The saturation field of the spin-1 Heisenberg chain with single-ion anisotropy and biquadratic exchange

Each site n ∈ ℤ has a spin Sₙ of length 1 (ħ = 1), and

H = H₀ − h Sᶻ_total, with H₀ = Σₙ [Sₙ·Sₙ₊₁ − (Sᶻₙ)² − 0.5 (Sₙ·Sₙ₊₁)²].

Bracket h_sat, the least h at which the polarized state is a ground state.

Bounds and percentage ranges are rounded outwards (lower ends down, upper ends up). Excesses come from the printed numbers.

The polarized state has ⟨H₀⟩ = 1 − 1 − 0.5 × 1 = −0.5 per site. A magnon (one spin lowered by a step) of momentum k costs h + T(k), with T(k) = −1 + 2 cos k.

With u = cos k, h + T = h + 2u − 1. This is h + 1 at k = 0 and h − 3 at k = π. Over all k, the largest root in h occurs at k = π. Below it a magnon lowers the energy, so h_sat ≥ h₁ = 3, where h + T = 2(u + 1).

N magnons that change H₀ by E prove h_sat ≥ −E/N. A site named twice is lowered twice. On Bloch sums of the magnon pairs S₁S₁, S₁S₂, S₁S₃ and S₁S₄ with momentum 0, H₀ changes by [[−6, 3, 0, 0], [3, −1.5, 2, 0], [0, 2, −2, 2], [0, 0, 2, −2]], with lowest level at most −7.6756, so h_sat ≥ 3.8378, above h₁. Each row below limits the span from the first magnon to the last, in sites, which cramps the larger N.

N | greatest span | states | momentum | mean span | h_sat ≥ | above h₁?
2 | 48 | 49 | 0 | 0.3 | 3.8400 | yes
3 | 24 | 324 | π | 10.0 | 3.5551 | yes
4 | 12 | 430 | 0 | 7.0 | 3.8119 | yes
5 | 8 | 378 | π | 6.2 | 3.5231 | yes
6 | 6 | 216 | 0 | 5.2 | 3.4008 | yes

The two magnons favour S₁S₁ (73%), S₁S₂ (23%) and S₁S₃ (3.9%), with the rest spread over other configurations.

From above, H is the sum of the translates of

K = S₁·S₂ − (1/2) [(Sᶻ₁)² + (Sᶻ₂)² + (S₁·S₂)²] − h[(1/2) (Sᶻ₁ + Sᶻ₂)],

whose polarized state lies below all its states with 1, 2, 3 and 4 magnons beyond h ≈ 3.000, 4.2122, 1.000 and 0.000, so h_sat ≤ 4.213. Longer runs of sites, and added terms that cancel between translates, give these upper bounds:

cluster | equal shares | best terms added | excess over 3.8400 | time
S₁S₂ | 4.213 | 4.213 | 9.7% | 0.04 s
S₁S₂S₃ | 4.830 | 4.00001 | 4.2% | 0.07 s
S₁…S₄ | 4.732 | 3.910 | 1.8% | 0.1 s
S₁…S₅ | 4.605 | 3.871 | 0.81% | 0.3 s

So 3.8400 ≤ h_sat ≤ 3.871, which exceeds h₁ by 28.0 to 29.1%. The lower bound comes from the row with N = 2 and greatest span 48, and the upper from the row S₁…S₅, by separate certificates that are not printed.

With coupling g on (Sₙ·Sₙ₊₁)², and 2, 3 and 4 magnons kept within spans of only 32, 16 and 10 sites, which can understate or hide their binding:

g | h₁ | reached at | from 2 to 4 magnons | best upper bound on S₁…S₅
−0.25 | 3 | k = π | 3.2658 (N = 2) | 3.3119
−0.75 | 3 | k = π | 4.4429 (N = 2) | 4.4626
−1 | 3 | k = π | 5.0550 (N = 2) | 5.0688
−1.5 | 3 | k = π | 6.2902 (N = 2) | 6.2980
−2 | 3 | k = π | 7.5319 (N = 2) | 7.5369